A sum of squares for two coupled anharmonic coordinates

(a) A particle in two dimensions has H = −∇² + V with V = x⁴/4 + 4x²y² − x²y + x² + y² (ħ²/2m = 1). E₀ is its lowest energy. Enclose E₀ between a sum of squares and a Gaussian.
(b) As in (a), with V = x⁴/4 + 4x²y² − 4x²y + x² + y².

Bounds are rounded outwards (lower ones down, upper ones up). Gaps and percentages come from the rounded numbers as printed.

(a) For any real vector field W, H = ΣAᵢ†Aᵢ + U with Aᵢ = ∂ᵢ + Wᵢ and U = V + div W − |W|². So E₀ ≥ min U.

W = (x, y) has div W = 2 and |W|² = x² + y², so
  U = x⁴/4 + 4x²y² − x²y + 2
    = (1/4)(x² − 1/2)² + 4(xy − x/8)² + 3x²/16 + 31/16
and E₀ ≥ 31/16 > 1.93.

Upper bound. Let ψ² be Gaussian with variances (α, β) and mean (0, y₀), so that its kinetic energy is 1/(4α) + 1/(4β). Here ⟨V⟩ = 3α²/4 + 4y₀²α + 4αβ − y₀α + α + y₀² + β. With α = 1/3, β = 1/3 and y₀ = 0, E₀ ≤ (3/4 + 3/4) + (1/12 + 4/9 + 1/3 + 1/3) = 97/36 < 2.70.

So 1.93 ≤ E₀ ≤ 2.70, a gap of 29% of the zero-point energy. Numerically (uncertified) E₀ ≈ 2.631. On the same scale the lower bound misses it by 27%, and the upper by 2.6%.

(b) W = (2x/3, 2y/3) has div W = 4/3 and |W|² = 4x²/9 + 4y²/9, so
  U = x⁴/4 + 4x²y² − 4x²y + 5x²/9 + 5y²/9 + 4/3
    = (1/4)(x² − 6y/5 − 22/45)² + 4(xy − 17x/40)² + 31x²/400 + (44/225)(y − 3/4)² + 377/324
and E₀ ≥ 377/324 > 1.16.

W = (x/2, y) has div W = 3/2 and |W|² = x²/4 + y², so
  U = x⁴/4 + 4x²y² − 4x²y + 3x²/4 + 3/2
    = (1/4)(x² − 1/2)² + 4(xy − x/2)² + 23/16
and E₀ ≥ 23/16 > 1.43.

W = (2x/3, y − x²/3) has div W = 5/3 and |W|² = x⁴/9 − 2x²y/3 + 4x²/9 + y², so
  U = 5x⁴/36 + 4x²y² − 10x²y/3 + 5x²/9 + 5/3
    = (5/36)(x² − 7/10)² + 4(xy − 5x/12)² + x²/18 + 1151/720
and E₀ ≥ 1151/720 > 1.59.

Upper bound. Here ⟨V⟩ = 3α²/4 + 4y₀²α + 4αβ − 4y₀α + α + y₀² + β. With α = 1/3, β = 1/3 and y₀ = 1/3, E₀ ≤ (3/4 + 3/4) + (1/12 + 16/27 − 4/9 + 1/3 + 4/9) = 271/108 < 2.51.

So 1.59 ≤ E₀ ≤ 2.51, a gap of 38% of the zero-point energy. Numerically (uncertified) E₀ ≈ 2.427. On the same scale the lower bounds 1.16, 1.43 and 1.59 miss it by 52%, 41% and 34%, and the upper by 3.4%.